Ground-state energy of soft matter in the plane with the flat-topped repulsion exp(−(r/1.75)³)

Identical classical particles lie in the plane at mean density 1, with the pair energy v(r) = exp(−(r/1.75)³). They may coincide. Bound e₀, the infimum of the energy per particle e over all periodic configurations, with any cell and any number of particles in it.

Bounds are rounded outwards (lower ones down, upper ones up). Unless stated otherwise, gaps come from the printed bounds.

Poisson summation gives, for any smooth and rapidly falling radial h,
e = [ĥ(0) − h(0)]/2 + ½ Σ n (v − h)(r) + ½ Σ m ĥ(k),
where n is the mean number of partners at distance r, m ≥ 0 is the Bragg intensity at |k| > 0 (1 for each reciprocal vector of a lattice), and transforms use exp(−2πik·x). The first term is Cohn and Kumar's bound if h ≤ v and ĥ ≥ 0. Numerically v̂(0) = 8.685, and v̂ dips to −0.25 at k = 0.45, so h = v isn't allowed. The triangular crystal has its first Bragg shell at 1.075, and putting that at the dip would take (1.075/0.45)² = 5.7 particles per site.

The best trial crystal from a wider scan, and four of its rivals, with each pair on a site costing v(0) = 1. Both v and e use the unrounded r, and e covers all shells, with the tail bounded.
crystal | per site | first three r (n) on other sites | v(r) | e, at most
triangular | 6 | 2.632 (36), 4.559 (36), 5.264 (36) | 0.0333, 2.1×10⁻⁸, 1.5×10⁻¹² | 3.0992
triangular | 5 | 2.403 (30), 4.162 (30), 4.806 (30) | 0.0751, 1.44×10⁻⁶, 1.0×10⁻⁹ | 3.1271
square | 5 | 2.236 (20), 3.162 (20), 4.472 (20) | 0.124, 0.00274, 5.7×10⁻⁸ | 3.270
square | 6 | 2.449 (24), 3.464 (24), 4.899 (24) | 0.0644, 0.000428, 3.0×10⁻¹⁰ | 3.279
triangular | 7 | 2.843 (42), 4.924 (42), 5.686 (42) | 0.0137, 2.1×10⁻¹⁰, <10⁻¹² | 3.289
Thick alternating slabs of two crystals do better: triangular with 6 per site (volume 0.98 per particle, e ≤ 3.1632) and triangular with 5 per site (volume 1.07 per particle, e ≤ 2.8548). The lever rule gives them 7/9 and 2/9 of the particles, so e₀ ≤ 3.0947.

A certificate of degree 3. With x = 0.15πr² and y = πk²/0.15, the transform takes x, x², x³ times e⁻ˣ to 1 − y, 2 − 4y + y², 6 − 18y + 9y² − y³ times 0.15^(−1) e⁻ʸ. So
h = (0.9998 + 0.179x + 0.04012x² − 0.0332x³) e⁻ˣ has
ĥ = 0.15^(−1) (1.05984 + 0.25812y − 0.25868y² + 0.0332y³) e⁻ʸ.
Interval arithmetic proves h ≤ v and ĥ ≥ 0. It's nearly tight at r = 0 (v = 1.000, h = 0.9998), r = 2.54 (v = 0.04700, h = 0.04696) and k = 0.47 (ĥ = 0.00032). With ĥ(0) = 7.0656 it gives e₀ ≥ 3.032.

Higher degrees, verified in the same way, with the best of five widths. Gaps are relative to the correlation energy, 1.248, by which the upper bound undercuts the 4.343 of uncorrelated particles. The shells (uncertified) are the first with a weight over 0.001 in the relaxed optimum, the cheapest n, m ≥ 0 that obey Poisson's formula to that degree. No configuration need have them.
degree | x/πr² | r (n) | k (m) | lower bound | gap | seconds (for that width)
3 | 0.15 | 0 (4.42), 2.54 (35) | 0.471 (6.72) | 3.0350 | 4.8% | 0.05
7 | 0.15 | 0 (4.6), 2.546 (33.8), 4.577 (55.4) | 0.455 (6.05), 0.836 (13.9) | 3.0773 | 1.4% | 0.07
15 | 0.25 | 0 (4.61), 2.545 (33.7), 4.419 (35) | 0.454 (6), 0.787 (6.15) | 3.0812 | 1.1% | 0.1
27 | 0.25 | 0 (4.61), 2.545 (33.7), 4.409 (33.7) | 0.454 (6), 0.786 (6) | 3.0813 | 1.1% | 0.1
Degree 41 gave no better verified bound. So 3.0813 ≤ e₀ ≤ 3.0947.

The gap, from unrounded values, shell by shell in the best trial state (within a slab, m is multiplied by its density):
crystal, per site | shell | n or m | share of gap
triangular, 6 | r = 0 | 5 | under 0.1%
triangular, 6 | r = 2.606 | 36 | 22.0%
triangular, 6 | k = 0.443 | 6.12 | 26.1%
triangular, 6 | k = 0.768 | 6.12 | 1.4%
triangular, 5 | r = 0 | 4 | under 0.1%
triangular, 5 | r = 2.485 | 30 | 6.2%
triangular, 5 | k = 0.465 | 5.61 | 5.9%
triangular, 5 | k = 0.805 | 5.61 | 0.2%
The density difference between the slabs, which is intensity near k = 0, supplies 35.9%. Farther shells supply 2.3%.

The last h also proves e₀ ≥ 3.5813ρ − 0.5 at every density ρ. If no two particles are closer than r₀, h ≤ v is only needed beyond it, and degree 41 gives e ≥ 3.0837 for r₀ = 0.05, e ≥ 3.0906 for r₀ = 0.1 and e ≥ 3.1290 for r₀ = 0.2. So no configuration that keeps all particles 0.2 apart can reach e₀.